Delsarte–Yudin and Cohn–Woo three-point bounds for 15 axes on ℝP⁴ with the long-range repulsion −r^(3/2)

N = 15 undirected axes in ℝ⁵ act as classical particles. Two at an angle θ have the distance r = sin θ. The energy E sums −r^(3/2) over all 105 pairs, and E₀ is its minimum.

Bounds are rounded outwards (lower ones down, upper ones up). The percentages that pairs and triples leave or close come from the printed bounds.

With t = cos²θ, a pair has f(t) = −(1 − t)^(3/4). The zonal polynomials of ℝP⁴ are P₁ = (5t − 1)/4, P₂ = (21t² − 14t + 1)/8, P₃ = (429t³ − 495t² + 135t − 5)/64, P₄ = (2431t⁴ − 4004t³ + 2002t² − 308t + 7)/128, … By the addition theorem, each structure factor S_k = 1 + (2/15) Σ_pairs P_k(t) is a sum of squares. For h = Σ c_k P_k,
E = 112.5 c₀ − 7.5 h(1) + Σ_pairs (f − h) + 7.5 Σ_(k≥1) c_k S_k,
so E₀ ≥ 112.5 c₀ − 7.5 h(1) if h ≤ f and c₁, c₂, … ≥ 0.

Where should h touch f? The uniform moments are ⟨t^j⟩ = 1/5, 3/35, … If S₁ to S_m vanished, a particle's 14 partners would have Σ t^j = 15⟨t^j⟩ − 1 = 2, 2/7, … up to j = m. Rule m, the Gauss or Radau quadrature for these sums, puts w partners at each root t of a polynomial. As f's derivatives are nonnegative, its Hermite interpolant there is an h ≤ f. Each has c_k ≥ 0, and proves E₀ ≥ 7.5 Σ w f. The last column is the rule's own 1 + Σ w P_(m+1)(t), which no real configuration can make negative. All entries are calculated from the unrounded t and w.
m | polynomial | t (w) | f(t) | lower bound | S_(m+1)
1 | 7t − 1 | 1/7 (14) | −0.8908 | −93.5361 | 0
The rule for m = 2 is the same. Rule 1 has S₃ = 2.2, S₄ = 0.26, S₅ = 1.2, S₆ = 1.2, S₇ = 0.61, and nothing negative up to k = 12, so by duality those degrees add nothing.

The tangent at t = 0.15 is, to 6 decimals,
h = −0.885246 + 0.7811(t − 0.15)
= −1.002411 + 0.7811t
= −0.846191 + 0.62488 P₁.
Here f − h = (t − 0.15)² f⁽²⁾(ξ)/2 ≥ 0, h(1) = −0.22131 and E₀ ≥ −93.537.

Rule 1 needs equiangular axes with Σ_z (x·z)(z·y) = 3 x·y. Among the 13 triangles on a pair, positive minus negative products of cosines would number 1/√t = 2.6458, so 7.8229 would be positive, which isn't an integer. About one particle, each of its partners would see others at azimuthal cosines 0.274 (×7.823), −0.608 (×5.177), so (from the unrounded values) their structure factors on S³ would start 0, 0, 0, 0, 3.11, 1.56, −0.52, first negative at k = 7.

For three distinct particles x, y, z let u = x·y, v = x·z, p = y·z − uv and q = (1 − u²)(1 − v²). The zonal polynomials of the azimuths about x become Q₀ = 1, Q₁ = p, Q₂ = (4p² − q)/3, Q₃ = 2p³ − pq, Q₄ = (16p⁴ − 12p²q + q²)/5, Q₅ = (16p⁵ − 16p³q + 3pq²)/3, … Averaged over triples, for i, j of the parity of k, M_k[i, j] = 13⟨u^i v^j Q_k⟩ + ⟨u^(i+j) (1 − u²)^k⟩ is positive semidefinite, by the same addition theorem, and the Gram determinant requires q ≥ p². A semidefinite program adds this up to total degree D, and interval arithmetic verifies its bound.
D | moments | nearest shells t (w) with w > 0.06, uncertified | lower bound | seconds
8 | 14 | 0.14 (14) | no gain | 0.2
12 | 33 | 0.14 (14) | no gain | 0.2
16 | 63 | 0.0002 (1), 0.15 (13) | −93.51932 | 2.2
20 | 107 | 0.001 (1), 0.15 (13) | −93.51929 | 4.3

The best of 1000 numerical descents has, numerically, 2 kinds of site (12 + 3). Its pairs lie at t = 0 (×3), 0.063 (×12), 0.111 (×18), 0.167 (×36), 0.174 (×36), where f = −1.000, −0.9527, −0.9155, −0.8722, −0.8668 (at the unrounded t). Its verified energy gives −93.51929 ≤ E₀ ≤ −93.51278. Random positions average −88.063, so the correlation energy (the amount that the upper bound saves) is 5.450. Pairs alone leave 0.43% of the correlation energy. Triples close 0% of that at D = 8, 0% at D = 12, 72.0% at D = 16 and 72.1% at D = 20, leaving 0.12%.

At D = 16 the gain over pairs (uncertified) falls to 57% without M₁. It stays above 95% without any one of q ≥ p², M₀, M₂, M₃, M₄ and M₅. These tests don't cover the other constraints. At D = 20, S₁ to S₃ are 0, 0.055, 2.1 in the relaxed optimum (where 0 means under 10⁻⁴) and 1.6×10⁻⁷, 0.074, 2.0 in the trial. On the trial, the certificate's slack comes from penalized triangles (72%), M₇ (17%) and smaller terms (11%). No pair's slack can exceed the gap, so interval bounds on it show that a ground state has every r ≥ 0.24.